Three-index conditions on a few orbitals: SeBr at 2.7 Å, (11e, 7o)

The bond is stretched from 2.28 to 2.7 Å. H is the Coulomb Hamiltonian of 11 electrons in the 7 natural orbitals of a ²B₂ CASSCF/def2-SVP solution, with 29 inner orbitals (14 a₁, 2 a₂, 7 b₁, 6 b₂) kept full. This finite model is defined by its integrals in double precision, and its lower bounds say nothing about the continuum.

Orbitals (C2v labels; main atomic weights):
1 (a₁): mainly s (σ); Br 4s 73%, Se 4s 11%, non-valence 15%
2 (a₁): Se 4sσ
3 (b₁): π*; Se 4p 70%, Br 4p 30%
4 (b₂): Br 4pπ
5 (a₁): σ; Br 4p 57%, Se 4p 41%
6 (b₂): Se 4pπ
7 (a₁): σ*; Se 4p 56%, Br 4p 40%

The determinant Φ with occupations |2222210⟩ and unpaired spins up lies at −4971.6073 hartree. E is H's lowest doublet eigenvalue, in millihartree (mEh) from there, and −E will be called the correlation energy. On which orbitals must T1 and T2′ be imposed to mend the DQG lower bound?

Energy bounds are rounded outwards (lower ones down, upper ones up). The gaps and percentages that follow come from the printed numbers, and are rounded up where marked ≤.

⟨H⟩ is linear in the one- and two-electron density matrices (the moments), so its minimum under conditions that every state obeys is a lower bound, here certified in interval arithmetic. The minimizing moments are called the optimum. With annihilators a, occupations n = a†a and their total N, ⟨B†B⟩ ≥ 0 for any linear combination B of monomials aa (D), a†a† (Q) or a†a (G). For aaa (T1) or a†aa (T2), the three-electron terms cancel in ⟨B†B + BB†⟩ ≥ 0. T2′ is ⟨B†B + CC†⟩ ≥ 0, where C is of type a†aa and B adds single annihilators to it. With S_z = S = 1/2, the sum rules are ⟨X(N↑ − 6)⟩ = ⟨X(N↓ − 5)⟩ = ⟨XS₊⟩ = 0 for X = 1 or a†a.

Full CI (36 ²B₂ functions) gives a state Ψ with the leading weights |2222210⟩ 0.919, |2222012⟩ 0.055, |2222111⟩ 0.012, |2221121⟩ 0.0083, |2221022⟩ 0.0019, |2202212⟩ 0.0014 and occupations 1.999, 1.997, 1.997, 1.989, 1.866, 1.010, 0.141. Ψ proves E ≤ −38.7374 and is numerically exact, so a lower bound's gap to that is its own slack. DQG gives E ≥ −39.080 in 0.9 s, a gap of 0.3426 mEh, or 0.88% of the correlation energy.

Restricted to k orbitals, T1 and T2′ are matrices with one row for each operator, or C(2k,3) + 2k C(2k,2) + 2k rows. The DQG optimum, with (uncertified) occupations 1.999, 1.997, 1.997, 1.987, 1.866, 1.013, 0.142, violates them by over 10⁻⁵ on 4 of the 21 pairs, 25 of the 35 triples and 35 of the 35 quadruples of orbitals. An eigenvalue is the least value of a condition's mean square over B with coefficients of norm 1. Each line below adds the conditions on one of the most violated sets to DQG, or on all sets of a size at once, as separate matrices.
orbitals | rows | lowest eigenvalue | E ≥ | DQG gap closed
{3,6} | 32 | −0.00017 | −39.078 | 0.6%
{2,6} | 32 | −0.00011 | −39.079 | 0.3%
{4,5,7} | 116 | −0.00052 | −39.068 | 3.5%
{5,6,7} | 116 | −0.00052 | −39.067 | 3.8%
{2,3,6} | 116 | −0.00029 | −39.069 | 3.2%
{4,5,6,7} | 288 | −0.0014 | −38.9137 | 49%
{2,5,6,7} | 288 | −0.00091 | −38.974 | 31%
{2,4,5,7} | 288 | −0.00072 | −38.995 | 25%
{2,4,5,6} | 288 | −0.00055 | −39.018 | 18%
all pairs | 672 | – | −39.073 | 2.0%
all triples | 4060 | – | −39.000 | 23%

Now grow the best of those quadruples, 4 [Br 4pπ], 5 [σ], 6 [Se 4pπ] and 7 [σ*], by adding each time the orbital that exposes the lowest eigenvalue. The DQG optimum violates T2′ on the set. Take B₁ = a†₅↑a₇↓a₆↓, B₂ = a†₇↑a₇↓a₄↓ and B₃ = a†₅↑a₅↓a₄↓ (braces are anticommutators).
rounded mean of | Ψ | DQG
{B₁†, B₁} = (1−n₅↑)n₆↓n₇↓ + n₅↑(1−n₆↓)(1−n₇↓) = n₅↑ − n₅↑n₆↓ − n₅↑n₇↓ + n₆↓n₇↓ | 0.92120 | 0.92052
{B₂†, B₂} = n₄↓(1−n₇↑)n₇↓ + (1−n₄↓)n₇↑(1−n₇↓) | 0.00658 | 0.00690
{B₃†, B₃} = n₄↓(1−n₅↑)n₅↓ + (1−n₄↓)n₅↑(1−n₅↓) | 0.00551 | 0.00627
{B₁†, B₂} = −[n₇↓ + (1−n₇↓)]a†₆↓a†₇↑a₅↑a₄↓ = −a†₆↓a†₇↑a₅↑a₄↓ | −0.06959 | −0.07315
{B₁†, B₃} = [(1−n₅↑) + n₅↑]a†₆↓a†₇↓a₅↓a₄↓ = a†₆↓a†₇↓a₅↓a₄↓ | 0.05108 | 0.05843
{B₂†, B₃} = [n₄↓ + (1−n₄↓)]a†₅↑a†₇↓a₇↑a₅↓ = a†₅↑a†₇↓a₇↑a₅↓ | −0.00202 | −0.00243
For B = B₁ + 7B₂ − 5B₃, the last column gives ⟨B†B + BB†⟩ = 0.92052 + 49×0.00690 + 25×0.00627 − 14×0.07315 − 10×0.05843 + 70×0.00243 = −0.02293, against 0.03771 in Ψ. With 288 rows on {4,5,6,7} (1.2 s), E ≥ −38.9137: 49% of the DQG gap is closed.

Adding orbital 1, 2 or 3 would expose an eigenvalue of −0.00009, −0.0013 or −0.00017, so 2 [Se 4sσ] is next. The previous optimum violates T2′ on the enlarged set. Take B₁ = a†₂↑a₇↓a₆↓, B₂ = a†₅↑a₄↓a₂↓ and B₃ = a†₇↑a₆↓a₂↓, with {B₁†, B₂} = 0.
rounded mean of | Ψ | optimum
{B₁†, B₁} = (1−n₂↑)n₆↓n₇↓ + n₂↑(1−n₆↓)(1−n₇↓) = n₂↑ − n₂↑n₆↓ − n₂↑n₇↓ + n₆↓n₇↓ | 0.9218 | 0.9222
{B₂†, B₂} = n₂↓n₄↓(1−n₅↑) + (1−n₂↓)(1−n₄↓)n₅↑ | 0.0577 | 0.0583
{B₃†, B₃} = n₂↓n₆↓(1−n₇↑) + (1−n₂↓)(1−n₆↓)n₇↑ | 0.0045 | 0.0039
{B₁†, B₃} = [n₆↓ + (1−n₆↓)]a†₇↑a†₇↓a₂↓a₂↑ = a†₇↑a†₇↓a₂↓a₂↑ | −0.0331 | −0.0360
{B₂†, B₃} = [n₂↓ + (1−n₂↓)]a†₄↓a†₇↑a₆↓a₅↑ = a†₄↓a†₇↑a₆↓a₅↑ | 0.0137 | 0.0137
For B = B₁ − 4B₂ + 18B₃, the last column gives ⟨B†B + BB†⟩ = 0.9222 + 16×0.0583 + 324×0.0039 − 36×0.0360 − 144×0.0137 = −0.1502, against 0.1386 in Ψ. With 580 rows on {2,4,5,6,7} (2.4 s), E ≥ −38.7457: 98% of the DQG gap is closed.

Adding orbital 1 or 3 would expose an eigenvalue of −0.00013 or −0.00001, so 1 [mainly s (σ)] is next. The previous optimum violates T2′ on the enlarged set. Take B₁ = a†₂↑a₄↓a₁↓ and B₂ = a†₁↑a₆↓a₁↓.
rounded mean of | Ψ | optimum
{B₁†, B₁} = n₁↓(1−n₂↑)n₄↓ + (1−n₁↓)n₂↑(1−n₄↓) = n₂↑ − n₁↓n₂↑ + n₁↓n₄↓ − n₂↑n₄↓ | 0.001224 | 0.001233
{B₂†, B₂} = (1−n₁↑)n₁↓n₆↓ + n₁↑(1−n₁↓)(1−n₆↓) | 0.000015 | 0.000004
{B₁†, B₂} = −[n₁↓ + (1−n₁↓)]a†₁↑a†₄↓a₆↓a₂↑ = −a†₁↑a†₄↓a₆↓a₂↑ | −0.000114 | −0.000140
In the last column the cross term's size exceeds the Cauchy–Schwarz limit √(0.001233×0.000004) = 0.000070. For B = B₁ + 6B₂, ⟨B†B + BB†⟩ = 0.001233 + 36×0.000004 − 12×0.000140 = −0.000303, against 0.000396 in Ψ. With 1,024 rows on {1,2,4,5,6,7} (6.0 s), E ≥ −38.7381: 99.8% of the DQG gap is closed.

Orbital 3 [π*] comes last. With 1,652 rows on {1,2,3,4,5,6,7} (7.1 s), E ≥ −38.7375: 99.97% of the DQG gap is closed, and 0.0001 mEh (≤ 0.00026% of the correlation energy) is left.

Leaving one orbital out loses part of the full gain, from DQG to T1 and T2′ on all orbitals:
orbital | occupation in Ψ | E ≥ | share of the full gain lost
1 [mainly s (σ)] | 1.999 | −38.7446 | 2.1%
2 [Se 4sσ] | 1.997 | −38.8755 | 40%
3 [π*] | 1.997 | −38.7381 | 0.2%
4 [Br 4pπ] | 1.989 | −38.8888 | 44%
5 [σ] | 1.866 | −38.977 | 70%
6 [Se 4pπ] | 1.010 | −38.8738 | 40%
7 [σ*] | 0.141 | −38.967 | 67%

So 5 of the 7 orbitals, with 35% of the rows, bring 98% of what all 7 gain.